Bounds on the hydrogen-migration energies of HBN⁻

HBN⁻ lies in the yz plane, with z pointing from B to N and H on the +y side. The geometries, and the symmetries whose lowest states are wanted, are (each labelled in its own group):
∠HBN | B–H | B–N | state | configuration
50° | 1.44 Å | 1.31 Å | ¹A′ in Cs | 3a′² 4a′² 5a′² 1a″² 6a′²
70° | 1.28 Å | 1.29 Å | ¹A′ in Cs | 3a′² 4a′² 5a′² 1a″² 6a′²
90° | 1.24 Å | 1.29 Å | ¹A′ in Cs | 3a′² 4a′² 5a′² 1a″² 6a′²
180° | 1.20 Å | 1.26 Å | ¹A₁ in C₂v | 3σ² 4σ² 5σ² 1π⁴

At each geometry Ĥ is the Coulomb Hamiltonian of 10 electrons (4 more are frozen) in 9 orbitals: the highest occupied orbitals of restricted Hartree–Fock in aug-cc-pVDZ, and the virtual combinations that complete the STO-3G space by largest overlap. Its rounded integrals define a finite-basis problem, not the continuum one. Bound the energy differences, in mEh, from k Lanczos steps on each Hartree–Fock (HF) determinant. Bounds are rounded outwards. Widths are taken from the printed bounds; other table entries, intermediate steps and diagnostics use unrounded values.

As exceptions, Ritz differences, bounds on differences and percentages based on them come from bounds that are already rounded. The percentage after “at least” is rounded down.

Count each spectrum from its own HF energy (−79.688 Eh at 180°), so that the first Lanczos element is a₁ = 0. Later diagonal elements are a_k, and off-diagonal ones b_k. β is the second level rounded down, proved by an untimed Cholesky factorization of the whole matrix with its lowest state lifted. Percentages are the largest uncertified weights of excitations.
∠HBN | HF energy | states | second level | β | largest part of b₁² | b₁ | a₂ | b₂
50° | 29.99537 | 2744 | 81% 6a′ → 7a′ | 216 | 9.8% 4a′ 1a″ → 7a′ 2a″ | 408.95 | 2036.98 | 917.98
70° | 63.73169 | 2744 | 71% 6a′ → 7a′ | 132 | 7.4% 3a′ 1a″ → 2a″ 9a′ | 416.70 | 1978.58 | 956.07
90° | 67.26994 | 2744 | 53% 6a′ → 7a′ | 117 | 11% 1a″ 6a′ → 7a′ 2a″ | 430.25 | 1954.51 | 978.03
180° | 0 | 1436 | 95% 1π → 2π | 263 | 34% 1π² → 2π² | 444.19 | 2058.49 | 974.75

The lowest Ritz value U is an upper bound, and Temple's U − σ²/(β − U) a lower one. Lehmann's, the best from the same moments, is the lowest level after adding the diagonal element that makes β an eigenvalue. Take k = 2. At 180°, U = 2058.49/2 − √(2058.49²/4 + 444.19²) ≈ −91.76, with the residual σ = 974.75×91.76/√(444.19² + 91.76²) = 197.20, so Temple gives −91.76 − 197.20²/354.76 ≈ −201.4. Lehmann's extra element is 263 + 974.75²/(2058.49 − 263 + 444.19²/263) = 636.2, which gives −182.6. At 70°, U = 1978.58/2 − √(1978.58²/4 + 416.70²) ≈ −84.18, with the residual σ = 956.07×84.18/√(416.70² + 84.18²) = 189.32, so Temple gives −84.18 − 189.32²/216.18 ≈ −250.0. Lehmann's extra element is 132 + 956.07²/(1978.58 − 132 + 416.70²/132) = 421.1, which gives −222.5.

To enclose the difference between 70° and 180° (uncertified, 68.19), start from that of the HF energies, add a bound on the first one's correlation energy, and subtract the opposite bound on the second's. The correlation energies shown use Lehmann's bound:
k | ms | correlation, 180° | correlation, 70° | Ritz difference (no bound) | Temple | Lehmann | width/difference
1 | 9 | [−750.2, 0] | [−1315.5, 0] | 63.7 | [−1251.8, 814.0] | [−1251.8, 814.0] | 30
2 | 20 | [−182.6, −91.7] | [−222.5, −84.1] | 71.3 | [−94.6, 181.1] | [−67.1, 162.3] | 3.4
3 | 29 | [−127.5, −105.9] | [−134.4, −98.0] | 71.63 | [19.2, 101.9] | [35.2, 93.3] | 0.85
4 | 39 | [−116.1, −109.5] | [−115.6, −102.3] | 70.93 | [48.2, 81.2] | [57.6, 77.6] | 0.29
6 | 59 | [−111.91, −111.04] | [−108.2, −105.1] | 69.67 | [61.57, 71.37] | [66.57, 70.55] | 0.058
8 | 80 | [−111.46, −111.26] | [−107.3, −106.2] | 68.79 | [64.39, 69.23] | [67.69, 69.00] | 0.019
10 | 100 | [−111.351, −111.322] | [−106.98, −106.71] | 68.34 | [67.363, 68.399] | [68.073, 68.373] | 0.0044
12 | 120 | [−111.333, −111.328] | [−106.895, −106.827] | 68.23 | [67.991, 68.240] | [68.164, 68.238] | 0.0011

Against the uncertified −111.33 and −106.87, the printed upper bounds at k = 4 are off by 1.83 and 4.57, which cancel to 2.74 in their difference. In the enclosure they add, along with Lehmann's 4.77 and 8.73, to 19.9 before its own rounding. The first row to prove that 70° lies above 180° is k = 3. Correlation within this space raises the difference by at least 6.9%.

∠HBN | largest weights (uncertified) | correlation, k = 12 | above 180° | kJ/mol | CCSD(T), kJ/mol
50° | 94% RHF | [−94.780, −94.769] | [46.543, 46.560] | [122.19, 122.25] | 93.4
70° | 91% RHF and 1.0% 1a″ 6a′ → 7a′ 2a″ | [−106.895, −106.827] | [68.164, 68.238] | [178.96, 179.16] | 158
90° | 89% RHF and 1.9% 1a″ 6a′ → 7a′ 2a″ | [−118.832, −118.734] | [59.765, 59.869] | [156.91, 157.19] | 142.2
180° | 93% RHF and 3.8% 1π² → 2π² | [−111.333, −111.328] | 0 | 0 | 0

No other symmetry of the same spin in this space falls below these bounds. So in this model any path from 180° through the 70° geometry climbs at least 178.96 kJ/mol; other paths are not bounded. The last column, uncertified, correlates the valence electrons in all of aug-cc-pVDZ. It puts 70° 12% below the middle of its interval, an effect of the small space that the bounds do not cover.